Proving the ground-state spin of a seven-site cluster with 16 bonds as a site energy varies

The seven sites have one orbital each, and the 16 bonds are 1–2–…–7, 1–3, 1–4, 1–5, 1–6, 1–7, 2–7, 3–6, 3–7, 4–6 and 4–7. The Hamiltonian is H = −t Σ hᵢⱼ + Σ εᵢnᵢ + U Σ nᵢ↑nᵢ↓, where hᵢⱼ = Σσ (c†ᵢσ cⱼσ + h.c.) hops along a bond. Here t = −1 and U = 8, so energies are in units of |t|. The site energy εᵢ is 2 on sites 2 and 5, and 0 elsewhere.

Let H(λ) be this Hamiltonian with the energy of sites 2 and 5 lowered by λ. E(S) is the finite model's lowest energy with six electrons and total spin S. Which spin is lowest at each point of 0 ≤ λ ≤ 1.5?

Lower bounds are rounded down, intervals where the spin is proved are rounded inwards, and those that contain a crossing outwards. Percentages come from the printed intervals.

Values on a grid prove nothing in between, but each E is a minimum of functions linear in λ, and so is concave. It therefore lies above the chord through any two lower bounds, between their points, and below the straight line ⟨H(λ)⟩ of any one trial state, whose slope is that state's occupation of the shifted sites, with a minus sign. The lower bounds below come from verified Cholesky factorizations (the numbers of multiplets are 490 for S = 0 and 588 for S = 1; 0.6 s in all), and the lines from the lowest state at each point, rounded upwards.

λ | E(0) ≥ | line above E(0) | E(1) ≥ | line above E(1) | other spins ≥
0 | −2.2031 | −2.203 − 1.3691λ | −2.1034 | −2.1033 − 1.4754λ | −1.7967
0.8 | −3.3485 | −2.1521 − 1.4954λ | −3.3455 | −2.0438 − 1.6269λ | −3.0964
0.83 | −3.3935 | −2.1482 − 1.5002λ | −3.3944 | −2.0395 − 1.6322λ | −3.1471
1.5 | −4.4341 | −2.026 − 1.6053λ | −4.5246 | −1.918 − 1.7377λ | −4.3083

The lines above E(0) from λ = 0 and 0.8 meet at λ ≈ 0.40301, at a height of −2.7548. The nearest rival chord, under E(1), is at −2.7291 there and clears both ends too, so S = 0 on that whole interval. Between λ = 0.8 and 0.83, the chord under E(1) minus the line −2.1521 − 1.4954λ above E(0) goes from 0.00292 to −0.001118, which gives S = 0 from 0.8 up to 0.821. The points were chosen one at a time, each near the middle of a long stretch that was still open. Using every interval's chords and the lines from its two ends, they decide this much:

point added | proved | share of the range left open
0 and 1.5 | S = 0 on (0, 0.4); S = 1 on (1.14, 1.5) | 49%
0.8 | S = 0 on (0, 0.815); S = 1 on (0.842, 1.5) | 1.8%
0.83 | S = 0 on (0, 0.822); S = 1 on (0.8246, 1.5) | 0.17%

The singlet and the triplet cross somewhere in 0.8220 ≤ λ ≤ 0.8246. At λ = 0.83 their lines' slopes are −1.5002 and −1.6322, so raising λ favours the triplet.